Weighted clusters for a Kitaev–Γ-type model on a three-coordinated cubic net, K = (1, 1, 1), Γ = 0.5

Spins 1/2 with Pauli matrices σ = (X, Y, Z) sit on an infinite three-coordinated cubic net. Its 3D cell has twelve sites (A1 to A12), and A8(0,0,1) is A8 shifted by (0,0,1) cells. Each cell's 18 bonds form three symmetry classes:
class 1, K₁ = 1: x-bonds A1–A3, A7–A8(0,0,1), A10–A12(−1,0,−1); y-bonds A2–A6(0,−1,0), A4–A5, A9–A11(−1,−1,0) (making dimers)
class 2, K₂ = 1: x-bonds A2–A9, A4–A11, A5–A6; y-bonds A1–A7, A3–A12, A8–A10 (making dimers)
class 3, K₃ = 1: z-bonds A1–A2, A3–A4, A5–A8, A6–A10, A7–A9, A11–A12 (making dimers)
H = Σ K σᵞᵢσᵞⱼ + Γ Σ (σᵅᵢσᵝⱼ + σᵝᵢσᵅⱼ) counts each bond once, with Γ = 0.5. Here γ is the bond's own axis, and α and β are the other two. Bound the ground-state energy per site, e.

Bounds are rounded outwards (lower ones down, upper ones up). Gaps and percentages come from the printed numbers.

Let k₁, k₂, k₃ be the means of ⟨σᵞσᵞ⟩ over each class and g₁, g₂, g₃ those of ⟨σᵅσᵝ + σᵝσᵅ⟩ over each class. Then e = 0.5 k₁ + 0.5 k₂ + 0.5 k₃ + 0.25 g₁ + 0.25 g₂ + 0.25 g₃. A symmetry that permutes the bonds' axes permutes X, Y and Z with them, by a rotation that includes time reversal if the permutation is odd. One bond is diagonal in Bell states, with levels −1, −1, 0, 2. Term by term, e ≥ −(3/2) × 1 = −1.5000.

Any state bounds e from above. These repeat a unit along the given cell vectors, perhaps with commuting or disjoint gates on top, so that interval arithmetic can evaluate them on the infinite lattice.
optimized unit | repeated by | e ≤
twelve unentangled spins | (1,0,0) (0,1,0) (0,0,1) | −1 + 10⁻⁶
twelve spins with 18 commuting gates exp(−iθSᶻSᶻ), one a bond, in local axes | (1,0,0) (0,1,0) (0,0,1) | −1.0305
one 16-site and one 8-site cluster | (1,1,2) (1,0,0) (0,1,0) | −1.0263
one 16-site and one 8-site cluster joined by six 4-site gates | (1,1,0) (1,0,1) (0,1,1) | −1.0335

For Anderson's cluster bound, spread one cell's total couplings, 6 for k₁, 6 for k₂, 6 for k₃, 3 for g₁, 3 for g₂ and 3 for g₃, over the matching terms in a cluster, to make an operator W. Averaged over its symmetry copies, ⟨W⟩ = 12e in the ground state, so e ≥ λ/12 for its lowest eigenvalue λ. The weights can be tuned, and other terms added with weights that cancel over equivalent places, since neither changes that average. These are four of 28 clusters tried with tuned weights, each the best trade-off of bound and simplicity in its size range, except III, picked as a weaker contrast:
I, a class-2 bond with its four neighbours: A2, A9, A1, A7, A6(0,−1,0), A11(−1,−1,0)
II, a square with its four neighbours: A1, A2, A9, A7, A3, A6(0,−1,0), A8(0,0,1), A11(−1,−1,0)
III, a class-1 bond with its four neighbours and two further sites: A1, A3, A7, A12, A2, A4, A5, A6(0,−1,0)
IV, a class-2 bond with its four neighbours and four further sites: A2, A9, A1, A7, A6(0,−1,0), A11(−1,−1,0), A3, A8(0,0,1), A10(0,−1,0), A12(−1,−1,0)

The table has certified lower bounds on e, with the number of free weights in brackets. The gap is from a row's best bound to the best trial state's energy, relative to that energy's magnitude, 1.0335.
cluster | sites | bonds by class | equal weights | tuned weights | added pair terms | gap | seconds
I | 6 | 2+2+2 | −1.0878 | −1.0783 (2) | −1.0684 (16) | 3.4% | 0.2
II | 8 | 4+2+2 | −1.0655 | none free | −1.0648 (3) | 3.0% | 0.2
III | 8 | 3+2+2 | −1.1324 | −1.0850 (2) | −1.0670 (31) | 3.2% | 1
IV | 10 | 4+2+4 | −1.1570 | −1.0611 (6) | not run | 2.7% | 2
On IV, tuned weights close 78% of the gap from −1.1570.

Number the sites of II from 1 to 8. Each row's terms share its weight evenly.
for | terms | weight
k₁ | 1–5, 2–6, 3–8, 4–7 | 6
k₂ | 1–4, 2–3 | 6
k₃ | 1–2, 3–4 | 6
g₁ | 1–5, 2–6, 3–8, 4–7 | 3
g₂ | 1–4, 2–3 | 3
g₃ | 1–2, 3–4 | 3
Interval Cholesky factorization proves W ≥ −12.7855, so e ≥ −1.0655.

That optimum still tells apart operators that the lattice makes equivalent. Added terms equalize the set below, the best of up to four tried, using one of the three further free weights.
added terms | mean beforehand | weight
X₂Z₆, X₃Z₈, Y₁Z₅, Y₄Z₇ | 0.047 | 0.04
Z₂X₆, Z₃X₈, Z₁Y₅, Z₄Y₇ | −0.354 | −0.04
The six earlier weights are now 6, 6, 6, 3, 3, 3. With this rounding, W ≥ −12.7769, so e ≥ −1.0648, a gain of 0.0007.

The best lower bound is the table's entry for IV with tuned weights, whose certificate isn't printed. So −1.0611 ≤ e ≤ −1.0335, which is 0.0335 to 0.0611 below the unentangled state's −1. Diagonalizing 12 sites with periods (1,0,0) (0,1,0) (0,0,1) gives an uncertified −1.0354.
uncertified mean | optimum of cluster IV | best trial state | difference × coefficient in e
k₁ | −0.5016 | −0.4102 | 0.0457
k₂ | −0.5054 | −0.4196 | 0.0429
k₃ | −0.3943 | −0.4059 | −0.0058
g₁ | −0.4264 | −0.5540 | −0.0319
g₂ | −0.4496 | −0.5451 | −0.0239
g₃ | −0.5652 | −0.5638 | 0.0004
The last column adds up to 0.0274, which differs from cluster IV's gap of 0.0276 owing to rounding.

Reusing cluster II, without added terms, at other values of Γ gives these bounds, beside some of its uncertified means:
Γ | e ≥ | g₁ | g₂ | g₃
−0.1 | −0.8746 | 0.06 | 0.02 | 0.18
0.1 | −0.8776 | −0.06 | −0.14 | −0.18
0.3 | −0.9451 | −0.19 | −0.45 | −0.34
0.7 | −1.2216 | −0.39 | −0.86 | −0.45
0.9 | −1.4023 | −0.45 | −0.98 | −0.47
1.3 | −1.8174 | −0.54 | −1.18 | −0.50
Used as a trial state at another Γ, the original ground state has energy e + (0.5 g₁ + 0.5 g₂ + 0.5 g₃)(Γ − 0.5), which can't be below that row's bound. Since e ≤ −1.0335, Γ = 0.9 gives 0.5 g₁ + 0.5 g₂ + 0.5 g₃ ≥ (−1.4023 + 1.0335)/0.4 ≥ −0.922 and Γ = 0.3 gives 0.5 g₁ + 0.5 g₂ + 0.5 g₃ ≤ (−0.9451 + 1.0335)/(−0.2) ≤ −0.442.